P–H stretches of (trifluoromethyl)phosphine with 4 quanta

In (trifluoromethyl)phosphine (SMILES FC(F)(F)P), take 2 P–H bonds that share their P atom, and no other motion. With Δrᵢ a bond's extension and Morse parameters a = 1.62 Å⁻¹, let xᵢ = aᵢΔrᵢ ∈ ℝ, pᵢ = −i∂/∂xᵢ and yᵢ = 1 − exp(−xᵢ). Masses, angles and B3LYP/def2-SVP force constants, rounded, give in cm⁻¹

H = 45.3(p₁² + p₂²) − 0.19p₁p₂ + 31900(y₁² + y₂²) − 160y₁y₂.

With eigenvalues E₀ ≤ E₁ ≤ … counted by multiplicity, enclose the cluster E₁₀ to E₁₄, in which the bonds share 4 quanta. All claims are about this model, not about experiment.

Bounds, including derived ones and the highest Ritz value, are rounded outwards (lower ones down, upper ones up), and the fraction paid for each cross term is rounded up. Percentages come from the printed numbers.

Uncoupled, the Morse levels are 2404.221(v + ½) − 45.3(v + ½)². In products of those states the cluster's diagonal energies are 11091.9 for |40⟩, |04⟩; 11363.1 for |31⟩, |13⟩; 11453.4 for |22⟩. Moving one quantum gives elements such as ⟨40|H|31⟩ = −9.5 and ⟨31|H|22⟩ = −11.7; for harmonic bonds 1 and 2 with a single quantum it would be −0.095·26.54 − 80/26.54 = −5.5, where 26.54 is √(31900/45.3). The eigenvalues of this block are the usual local-mode estimate, and are not bounds.

To count levels, pay for each cross term out of its two squares (2|ab| ≤ a² + b²). That leaves 0.997 of the pᵢ² terms and 0.997 of the yᵢ² terms, so H is at least a sum of Morse oscillators with levels 2397.009(v + ½) − 45.1641(v + ½)². It gives E₁₀ ≥ 11059.1, which is 32.5 too low. But it has just 15 states with at most 4 quanta, and the lowest of the others, |05⟩, proves E₁₅ ≥ 13004.5.

That is 1548 above the highest Ritz value in those 15 products, 11456.35, so Temple's inequality, with that Ritz vector's variance, gives E₁₄ ≥ 11456.31. For the other levels it would divide by spacings inside the cluster. Lehmann's method needs only the outer gap: if (H − λ)(H − 13004.5) is negative on a j-dimensional space, then E_(15−j) > λ. The table gives the distance between Lehmann's and Ritz's bounds before rounding (but with their floating-point margins), for three levels and for the widest in the cluster, which is also given relative to the cluster's spread of 365.

quanta in the basis | functions | E₀ | E₁₀ | E₁₄ | widest | widest/spread | time
≤ 4 | 15 | 8.9×10⁻⁸ | 0.010 | 0.033 | 0.038 | 0.010% | 20 ms
≤ 6 | 28 | 1.0×10⁻⁷ | 9.8×10⁻⁵ | 0.00057 | 0.00057 | 0.00016% | 40 ms
≤ 8 | 45 | 1.4×10⁻⁷ | 2.7×10⁻⁶ | 1.2×10⁻⁵ | 1.2×10⁻⁵ | 3.3×10⁻⁶% | 40 ms
≤ 10 | 66 | 1.7×10⁻⁷ | 1.5×10⁻⁷ | 4.7×10⁻⁷ | 4.7×10⁻⁷ | 1.3×10⁻⁷% | 60 ms

The best enclosures are 2381.51429 ≤ E₀ ≤ 2381.51430 and the following. The last column is the Ritz state's weight on products with all quanta in one bond, uncertified.

level | enclosure | block's eigenvalue | which is | weight
E₁₀ | [11091.6015, 11091.6016] | 11091.60573 | too high | 1.00
E₁₁ | [11091.6115, 11091.6116] | 11091.61618 | too high | 1.00
E₁₂ | [11359.9279, 11359.9280] | 11359.93446 | too high | 0.001
E₁₃ | [11363.9421, 11363.9422] | 11363.9581 | too high | 0.001
E₁₄ | [11456.3269, 11456.3270] | 11456.3396 | too high | 8×10⁻⁶

The same calculation encloses the lower clusters. The lowest 2 levels of a cluster span [10.445, 10.446] with 1 quantum, [1.5092, 1.5093] with 2, [0.12683, 0.12685] with 3 and [0.00990, 0.01010] with 4. So for these P–H bonds the span provably shrinks from 1 to 4 quanta.

Gaps and ratios use the printed bounds unless stated. Intermediate decimals and uncertified values are each rounded from full precision.